Which occupied and virtual blocks of T1 and T2 matter: 6 electrons in 7 orbitals of the molecule ClC1=NB1 with its N–B bond stretched to 2.20 Å

The molecule CHBClN (SMILES ClC1=NB1), with its N–B bond stretched from 1.45 to 2.20 Å. It lies in the xy plane. Bond lengths in Å: Cl–C 1.76; C–N 1.24. We keep 6 electrons in 7 localized RHF/6-31G orbitals, and freeze the other 30. Filled in the mean field: 1 = σ(C–N), 2 = σ(Cl–C), 3 = p(N) + p(B). Empty: 4 = pz(B), 5 = σ*(N–B), 6 = σ*(Cl–C), 7 = σ*(C–N).

H = Σ h_pq E_pq + ½ Σ (pq|rs)(E_pq E_rs − δ_qr E_ps), where E_pq = a_p†a_q + b_p†b_q, and a and b annihilate up and down electrons. Our bounds are for this finite model, defined by these rounded integrals, with h_pq = h_qp, (pq|rs) = (qp|rs) = (rs|pq) and all others zero. Repulsion integrals under 15 were replaced by their mean field. All energies are in millihartree.
h11 = −3684, h22 = −2680, h33 = −2491, h44 = −1550, h55 = −1599, h66 = −2052, h77 = −2151, h12 = −71, h13 = 131, h15 = −145, h16 = 9, h17 = 63, h23 = 218, h26 = 358, h27 = −88, h35 = −351, h36 = 24, h56 = 73, h57 = 78, h67 = 66
(11|11) = 821, (11|22) = 361, (11|33) = 532, (11|44) = 298, (11|55) = 347, (11|66) = 432, (11|77) = 730, (22|22) = 608, (22|33) = 277, (22|44) = 240, (22|55) = 234, (22|66) = 529, (22|77) = 380, (33|33) = 506, (33|44) = 274, (33|55) = 334, (33|66) = 326, (33|77) = 508, (44|44) = 458, (44|55) = 406, (44|66) = 252, (44|77) = 291, (55|55) = 449, (55|66) = 256, (55|77) = 333, (66|66) = 524, (66|77) = 449, (77|77) = 706
(13|13) = 60, (15|15) = 21, (16|16) = 16, (17|17) = 160, (26|26) = 131, (27|27) = 15, (35|35) = 81, (36|36) = 45, (37|37) = 26, (45|45) = 22, (67|67) = 29
(11|13) = −32, (11|15) = 70, (11|16) = 23, (11|17) = −46, (11|23) = −39, (11|26) = −112, (11|27) = 26, (11|35) = 108, (11|36) = −29, (11|56) = −19, (22|13) = −31, (22|16) = −16, (22|17) = 66, (22|23) = −15, (22|26) = −16, (22|35) = 25, (22|36) = 67, (22|56) = 33, (33|15) = 29, (33|17) = −86, (33|23) = −15, (33|26) = −59, (33|27) = 18, (33|35) = 99, (33|36) = −68, (33|56) = −38, (44|13) = 20, (44|17) = 23, (44|26) = −49, (44|35) = −59, (55|13) = 29, (55|26) = −46, (55|35) = −47, (55|36) = −15, (55|67) = 15, (66|13) = −28, (66|15) = 17, (66|17) = 62, (66|23) = −23, (66|26) = −59, (66|35) = 42, (66|36) = 50, (66|56) = 24, (77|13) = −31, (77|15) = 58, (77|16) = 18, (77|17) = −36, (77|23) = −36, (77|26) = −118, (77|27) = 18, (77|35) = 106, (77|36) = −27, (77|56) = −17
(13|15) = 15, (13|35) = −17, (13|37) = −21, (13|67) = 26, (15|35) = 21, (17|26) = −34, (17|35) = −48, (17|36) = 60, (17|37) = −15, (17|56) = 30, (17|57) = 19, (23|26) = 31, (25|26) = 15, (27|67) = −17, (35|36) = −31, (35|56) = −15, (36|56) = 22

We want the energy E of the lowest singlet to within 1.5, using only some blocks of the three-index conditions. A block takes each factor from one class of the mean field's orbitals: occupied (o), {1,2,3}; virtual (v), {4,5,6,7}. The variational 2-RDM (two-electron reduced density matrix) lower bound, or bootstrap, is a semidefinite program. Its unknowns are the one- and two-body moments (expectation values), and it minimizes ⟨H⟩ under conditions that the true state meets. The moments that it finds, the minimizer, need not be those of any state. They can be taken real, and averaged over spin rotations and the changes of orbitals' signs that leave H unchanged. We start with the sum rules ⟨N⟩ = 6, ⟨E_pq N⟩ = 6⟨E_pq⟩ and ⟨S²⟩ = 0, and with ⟨O†O⟩ ≥ 0 for every O that removes two electrons (the P condition), adds two (Q) or moves one (G). At each step we try further conditions, shortlist them, and from that list keep the cheapest that meets the target, or else the cheapest that gains at least nine tenths as much as the best. A new block can be a matrix of its own, or share one with other blocks, which adds the entries between them. If it joins the last matrix that we kept, we count only the rise in cost.

For orbital 1, say, α1 = a1†a1, β1 = b1†b1, α1′ = 1 − α1, n1 = E11, m1 = 2 − n1, S1 is its spin, and d1 projects on double occupation. A configuration lists the number of electrons in each orbital. The upper bound comes from a truncated configuration-interaction (CI) trial state, here CISDT (up to three electrons moved from 2220000), at −11261.43. Its main configurations, with their weights rounded down, are 2220000 95.9%, 2200200 1.2%, 2020020 0.67%, 2210100 0.47%, 2200110 0.44%, 1210011 0.23%. We build several such states with the help of full CI, which is affordable here, and pick one with a small error. Full CI also guides the search, by showing how much is left to gain. Numbers are computed in floating point unless they are called proved. Proved bounds are rounded outwards. Unproved energies and gains can be off by 1 in their last digit, as we round them so that they add up. Working uses the printed numbers, an expectation value given without working uses the unrounded moments, and a 0 may be a small number rounded.

Step 1. P, Q and G give −11266.31, which leaves a gap of 4.88. We show a few of the moments, rounded, in units of 10⁻⁵. We mostly pick ones that differ a lot from the trial state's, or that a test below depends on.
moment | meaning | trial state | minimizer
m1n7 | holes in σ(C–N) times electrons in σ*(C–N) | 1440 | 1928
m2m3 | holes in σ(Cl–C) times holes in orbital 3 | 93 | 2007
m2n5 | holes in σ(Cl–C) times electrons in σ*(N–B) | 151 | 2076
m3n7 | holes in orbital 3 times electrons in σ*(C–N) | 547 | 1419
n6n7 | electrons in σ*(Cl–C) times electrons in σ*(C–N) | 302 | 912
E62² | a pair from σ(Cl–C) to σ*(Cl–C) | −16142 | −17463
E71² | a pair from σ(C–N) to σ*(C–N) | −9530 | −10888
Against the trial state, the minimizer changes the terms of H that move no electrons by +9.1. Among the others, it saves most on moving a pair from σ(C–N) to σ*(C–N) (−2.2), then a pair from σ(Cl–C) to σ*(Cl–C) (−1.7), then a pair from orbital 3 to σ*(N–B) (−1.7).
With K = n4 + n5 + n6 + n7 electrons excited, ⟨K(K − 1)⟩/⟨K⟩ would be 1 for double excitations alone. It is 0.94 in the trial state and 1.70 in the minimizer, whose excitations come in larger bunches.

To find the numbered tests, we scan thousands of simple three-index inequalities at the minimizer, and pick a few that it breaks, favouring short ones with a large estimated gain.

Erdahl's T1 condition is ⟨O†O + OO†⟩ ≥ 0 for any sum O of products of three annihilators. The three-body terms cancel.
(1) This tests the amplitude for moving two electrons from σ(C–N) and orbital 3 to σ*(N–B) with the T1 operators u = a1b3a7, v = a3b3a7 and w = a5b5a7, writing (u,v) for ⟨u†v + vu†⟩.
(u,u) = ⟨α1β3α7 + α1′β3′α7′⟩ = ⟨α7 + α1′β3′ − α1′α7 − β3′α7⟩ = 633 + 309 − 607 − 382 = −47, which is already impossible
(v,v) = ⟨α3β3α7 + α3′β3′α7′⟩ = ⟨α7 + α3′β3′ − α3′α7 − β3′α7⟩ = 633 + 2344 − 327 − 382 = 2268
(w,w) = ⟨α5β5α7 + α5′β5′α7′⟩ = ⟨1 − α5 − β5 − α7 + α5β5 + α5α7 + β5α7⟩ = 100000 − 2461 − 2461 − 633 + 1817 + 332 + 321 = 96915
(u,v) = ⟨−a3†a1β3′ + a3†a1α7⟩ = −(−254) + 5 = 259
(u,w) = ⟨a5†b5†b3a1⟩ = −3027
(v,w) = ⟨a5†b5†b3a3⟩ = −12085
For O = 20u + 2v + w, (O,O) = 400(−47) + 4(2268) + 96915 + 80(259) + 40(−3027) + 4(−12085) = −61513, which is impossible. The trial state gives 25248.

T2 is like T1, but for products of a creator followed by two annihilators.
(2) This tests the amplitude for moving a pair from σ*(Cl–C) to σ*(C–N) with the T2 operators u = a6†a1a7, v = a5†a1a7 and w = b7†a1b6.
(u,u) = ⟨α1α6′α7 + α1′α6α7′⟩ = ⟨α7 + α1′α6 − α1′α7 − α6α7⟩ = 633 + 202 − 607 − 230 = −2, which is already impossible
(v,v) = ⟨α1α5′α7 + α1′α5α7′⟩ = ⟨α7 + α1′α5 − α1′α7 − α5α7⟩ = 633 + 332 − 607 − 332 = 26
(w,w) = ⟨α1β6β7′ + α1′β6′β7⟩ = ⟨β6 − α1′β6 + α1′β7 − β6β7⟩ = 1361 − 206 + 357 − 230 = 1282
(u,v) = ⟨a6†a5α1′ − a6†a5α7⟩ = 37 − (−50) = 87
(u,w) = ⟨a7†b7†b6a6⟩ = 301
(v,w) = ⟨a7†b7†b6a5⟩ = −83
For O = 4u − 3v − w, (O,O) = 16(−2) + 9(26) + 1282 − 24(87) − 8(301) + 6(−83) = −3510, which is impossible. The trial state gives 1413.

A condition's cost is its number of Lagrange multipliers: one for an equation or inequality, and r(r + 1)/2 for each spin block with r rows, which makes 3724 for P, Q and G. Its least eigenvalue is that of its matrix at the current minimizer, in the moments' units, with a row for each distinct product of operators. Its gain is the rise in the bound when we add it and solve again.
condition | cost | least eigenvalue | gain
T1 on ooo | 37 | 96292 | 0.00
T1 on oov | 744 | −142 | 0.86
T1 on ovv | 1347 | −161 | 0.83
T1 on vvv | 220 | 96410 | 0.00
T2 on o†oo | 423 | −108 | 0.02
T2 on o†ov | 3294 | −232 | 0.63
T2 on o†vv | 1347 | 96185 | 0.00
T2 on v†oo | 744 | 96239 | 0.00
T2 on v†ov | 5832 | −194 | 0.82
T2 on v†vv | 2380 | −0.19 | 0.00
We keep T1 on oov, and the gap falls to 4.02.

Step 2. The unit is now 10⁻⁴.
moment | meaning | trial state | minimizer
m2m3 | holes in σ(Cl–C) times holes in orbital 3 | 9 | 187
m2n5 | holes in σ(Cl–C) times electrons in σ*(N–B) | 15 | 178
m3n6 | holes in orbital 3 times electrons in σ*(Cl–C) | 188 | 360
E62² | a pair from σ(Cl–C) to σ*(Cl–C) | −1614 | −1757
E72m3 | an electron from σ(Cl–C) to σ*(C–N), times holes in orbital 3 | 21 | 165
⟨K(K − 1)⟩/⟨K⟩ is 1.70, against 0.94 in the trial state.

(3) This tests the amplitude for moving an electron from σ(Cl–C) to σ*(C–N) with the T2 operators u = b1†a1a3, v = b7†a3a7 and w = b2†a3a7.
(u,u) = ⟨α1β1′α3 + α1′β1α3′⟩ = ⟨β1′ − α1′β1′ + α1′α3′ − β1′α3′⟩ = 62 − 32 + 29 − 34 = 25
(v,v) = ⟨α3α7β7′ + α3′α7′β7⟩ = ⟨α7 − α3′α7 + α3′β7 − α7β7⟩ = 60 − 31 + 33 − 34 = 28
(w,w) = ⟨β2′α3α7 + β2α3′α7′⟩ = ⟨α3′ − β2′α3′ + β2′α7 − α3′α7⟩ = 289 − 48 + 23 − 31 = 233
(u,v) = ⟨a1†b7†b1a7⟩ = 26
(u,w) = ⟨a7†b1†b2a1⟩ = −1
(v,w) = ⟨b7†b2α3′ − b7†b2α7⟩ = 43 − 0 = 43
For O = 6u − 6v + w, (O,O) = 36(25) + 36(28) + 233 − 72(26) + 12(−1) − 12(43) = −259, which is impossible. The trial state gives 214.

(4) This tests the amplitude for moving an electron from σ(Cl–C) to σ*(C–N) with the T1 operators u = a2a3a6 and v = a3a6a7.
(u,u) = ⟨α2α3α6 + α2′α3′α6′⟩ = ⟨α6 + α2′α3′ − α2′α6 − α3′α6⟩ = 139 + 45 − 90 − 94 = 0
(v,v) = ⟨α3α6α7 + α3′α6′α7′⟩ = ⟨α3′ − α3′α6 − α3′α7 + α6α7⟩ = 289 − 94 − 31 + 20 = 184
(u,v) = ⟨−a7†a2α3′ + a7†a2α6⟩ = −39 + 4 = −35
For O = 7u + v, (O,O) = 49(0) + 184 + 14(−35) = −306, which is impossible. The trial state gives 154.

From here on we list a block on its own only if its least eigenvalue is negative, and among the six lowest for single blocks. We try only a few shared matrices: up to five that add a block to the last matrix that we kept and, from step 3, up to two that pair new blocks of the other type, T1 or T2. Where there are more to choose from, we compare their least eigenvalues, and favour low ones. We solve with 12 conditions, and list 7.
condition | cost | least eigenvalue | gain
T1 on ovv | 1347 | −6.3 | 0.22
T2 on o†ov | 3294 | −9.1 | 0.14
T2 on v†ov | 5832 | −11 | 0.34
T2 on v†vv | 2380 | −0.50 | 0.00
T1 on oov and ooo in one matrix | 337 | −5.9 | 0.07
T1 on oov and ovv in one matrix | 3291 | −23 | 1.42
T1 on oov and vvv in one matrix | 988 | −28 | 0.91
We keep T1 on oov and ovv in one matrix, and the gap falls to 2.60.

Step 3.
moment | meaning | trial state | minimizer
m2m3 | holes in σ(Cl–C) times holes in orbital 3 | 9 | 130
m2n5 | holes in σ(Cl–C) times electrons in σ*(N–B) | 15 | 116
m2n6 | holes in σ(Cl–C) times electrons in σ*(Cl–C) | 287 | 334
E62² | a pair from σ(Cl–C) to σ*(Cl–C) | −1614 | −1713
E71E63 | electrons from σ(C–N) to σ*(C–N) and from orbital 3 to σ*(Cl–C) | −953 | −1044
⟨K(K − 1)⟩/⟨K⟩ is 1.41, against 0.94 in the trial state.

(5) This tests the amplitude for moving a pair from orbital 3 to σ*(Cl–C) with the T1 operators u = a2a6b6, v = a2b5a6 and w = a2a3b3.
(u,u) = ⟨α2α6β6 + α2′α6′β6′⟩ = ⟨α2′ − α2′α6 − α2′β6 + α6β6⟩ = 89 − 85 − 82 + 100 = 22
(v,v) = ⟨α2β5α6 + α2′β5′α6′⟩ = ⟨α2′ − α2′β5 − α2′α6 + β5α6⟩ = 89 − 28 − 85 + 50 = 26
(w,w) = ⟨α2α3β3 + α2′α3′β3′⟩ = ⟨1 − α2′ − α3′ − β3′ + α2′α3′ + α2′β3′ + α3′β3′⟩ = 10000 − 89 − 276 − 276 + 31 + 34 + 219 = 9643
(u,v) = ⟨b6†b5α2′ − b6†b5α6⟩ = 1 − (−18) = 19
(u,w) = ⟨a6†b6†b3a3⟩ = −457
(v,w) = ⟨−a6†b5†b3a3⟩ = −487
For O = 11u + 10v + w, (O,O) = 121(22) + 100(26) + 9643 + 220(19) + 22(−457) + 20(−487) = −709, which is impossible. The trial state gives 934.

We solve with 12 conditions, and list 6.
condition | cost | least eigenvalue | gain
T2 on o†ov | 3294 | −1.8 | 0.00
T2 on v†ov | 5832 | −2.5 | 0.04
T1 on oov, ovv and ooo in one matrix | 739 | −15 | 0.71
T1 on oov, ovv and vvv in one matrix | 2020 | −16 | 0.74
T2 on o†ov and v†oo in one matrix | 7062 | −20 | 0.47
T2 on o†vv and v†ov in one matrix | 12651 | −14 | 0.46
The last addition has cut the gain of T2 on o†ov from 0.14 to 0.00. We keep T1 on oov, ovv and ooo in one matrix, and the gap falls to 1.89.

Step 4. The unit is now 10⁻⁵.
moment | meaning | trial state | minimizer
d7 | σ*(C–N) doubly occupied | 262 | 299
m2m3 | holes in σ(Cl–C) times holes in orbital 3 | 93 | 852
m2n5 | holes in σ(Cl–C) times electrons in σ*(N–B) | 151 | 807
S1·S7 | spin correlation of σ(C–N) and σ*(C–N) | −357 | −380
E53² | a pair from orbital 3 to σ*(N–B) | −22128 | −23501
Against the trial state, the minimizer changes the terms of H that move no electrons by +5.16. Among the others, it saves most on moving a pair from orbital 3 to σ*(N–B) (−1.11), then a pair from σ(Cl–C) to σ*(Cl–C) (−1.09), then a pair from σ(C–N) to σ*(C–N) (−0.89).
⟨K(K − 1)⟩/⟨K⟩ is 1.21, against 0.94 in the trial state.

(6) This tests the amplitude for moving an electron from σ*(N–B) to σ*(C–N) with the T2 operators u = b7†a1a7, v = b6†a3a7 and w = b7†a1a5.
(u,u) = ⟨α1α7β7′ + α1′α7′β7⟩ = ⟨α7 − α1′α7 + α1′β7 − α7β7⟩ = 552 − 521 + 268 − 299 = 0
(v,v) = ⟨α3β6′α7 + α3′β6α7′⟩ = ⟨α7 + α3′β6 − α3′α7 − β6α7⟩ = 552 + 621 − 188 − 130 = 855
(w,w) = ⟨α1α5β7′ + α1′α5′β7⟩ = ⟨α5 − α1′α5 + α1′β7 − α5β7⟩ = 2229 − 130 + 268 − 96 = 2271
(u,v) = ⟨−a3†b7†b6a1⟩ = 41
(u,w) = ⟨a7†a5 − a7†a5α1′ − a7†a5β7⟩ = −168 − (−67) − (−6) = −95
(v,w) = 0
For O = 20u − v + w, (O,O) = 400(0) + 855 + 2271 − 40(41) + 40(−95) − 2(0) = −2314, which is impossible. The trial state gives 2265.

We solve with 10 conditions, and list 4.
condition | cost | least eigenvalue | gain
T2 on v†ov | 5832 | −21 | 0.06
T1 on oov, ovv, ooo and vvv in one matrix | 2184 | −78 | 0.32
T2 on o†ov and v†oo in one matrix | 7062 | −79 | 0.12
T2 on o†vv and v†ov in one matrix | 12651 | −36 | 0.13
We keep T1 on oov, ovv, ooo and vvv in one matrix, and the gap falls to 1.57.

Step 5. The unit is now 10⁻⁴.
moment | meaning | trial state | minimizer
m3 | holes in orbital 3 | 492 | 544
n5 | electrons in σ*(N–B) | 397 | 444
m2m3 | holes in σ(Cl–C) times holes in orbital 3 | 9 | 53
E53² | a pair from orbital 3 to σ*(N–B) | −2213 | −2348
E62² | a pair from σ(Cl–C) to σ*(Cl–C) | −1614 | −1694
⟨K(K − 1)⟩/⟨K⟩ is 1.10, against 0.94 in the trial state.

We solve with 8 conditions, and list 3.
condition | cost | least eigenvalue | gain
T2 on v†ov | 5832 | −0.10 | 0.00
T2 on o†ov and v†oo in one matrix | 7062 | −3.3 | 0.04
T2 on o†ov and v†vv in one matrix | 11146 | −0.67 | 0.02
We keep T2 on o†ov and v†oo in one matrix, and the gap falls to 1.53.

Step 6.
moment | meaning | trial state | minimizer
m3 | holes in orbital 3 | 492 | 543
n5 | electrons in σ*(N–B) | 397 | 442
m3n5 | holes in orbital 3 times electrons in σ*(N–B) | 695 | 773
E53² | a pair from orbital 3 to σ*(N–B) | −2213 | −2339
E62² | a pair from σ(Cl–C) to σ*(Cl–C) | −1614 | −1689

We solve with 8 conditions, and list 5.
condition | cost | least eigenvalue | gain
T2 on v†ov | 5832 | −0.05 | 0.00
T2 on o†ov, v†oo and o†oo in one matrix | 3771 | −1.2 | 0.03
T2 on o†ov, v†oo and o†vv in one matrix | 7395 | −0.62 | 0.01
T2 on o†ov, v†oo and v†ov in one matrix | 18504 | −1.2 | 0.05
T2 on o†ov, v†oo and v†vv in one matrix | 10444 | −1.9 | 0.10
We keep T2 on o†ov, v†oo and o†oo in one matrix, and the gap falls to 1.50.

T2′ extends T2 by letting each of its two squares add its own single annihilators, on any of the same orbitals, to O.
These six additions cost 17791, and meet the target, to these digits. Leaving out each matrix in turn would lose 0.93 and 0.07. For comparison, P, Q and G would leave 1.57 with all of T1 at a cost of 6958, or 0.90 with all of T2′ at a cost of 74781.

For the conditions that we kept, the Lagrange multipliers write H as a constant plus terms with nonnegative expectation values (a sum-of-squares certificate, too long to print). Rounding them and the trial state, checking in exact arithmetic and rounding the result outwards proves −11262.94 ≤ E ≤ −11261.43. Strictly, that window is slightly wider than the target.
Evaluating the certificate in the trial state shows where the remaining gap is, rounded so as to add up: 0.11 in P, 0.13 in Q, 0.93 in G, 0.26 in T1 on oov, ovv, ooo and vvv in one matrix and 0.07 in T2 on o†ov, v†oo and o†oo in one matrix. Full CI gives −11262.27, so 0.84 of the gap is the trial state's own error.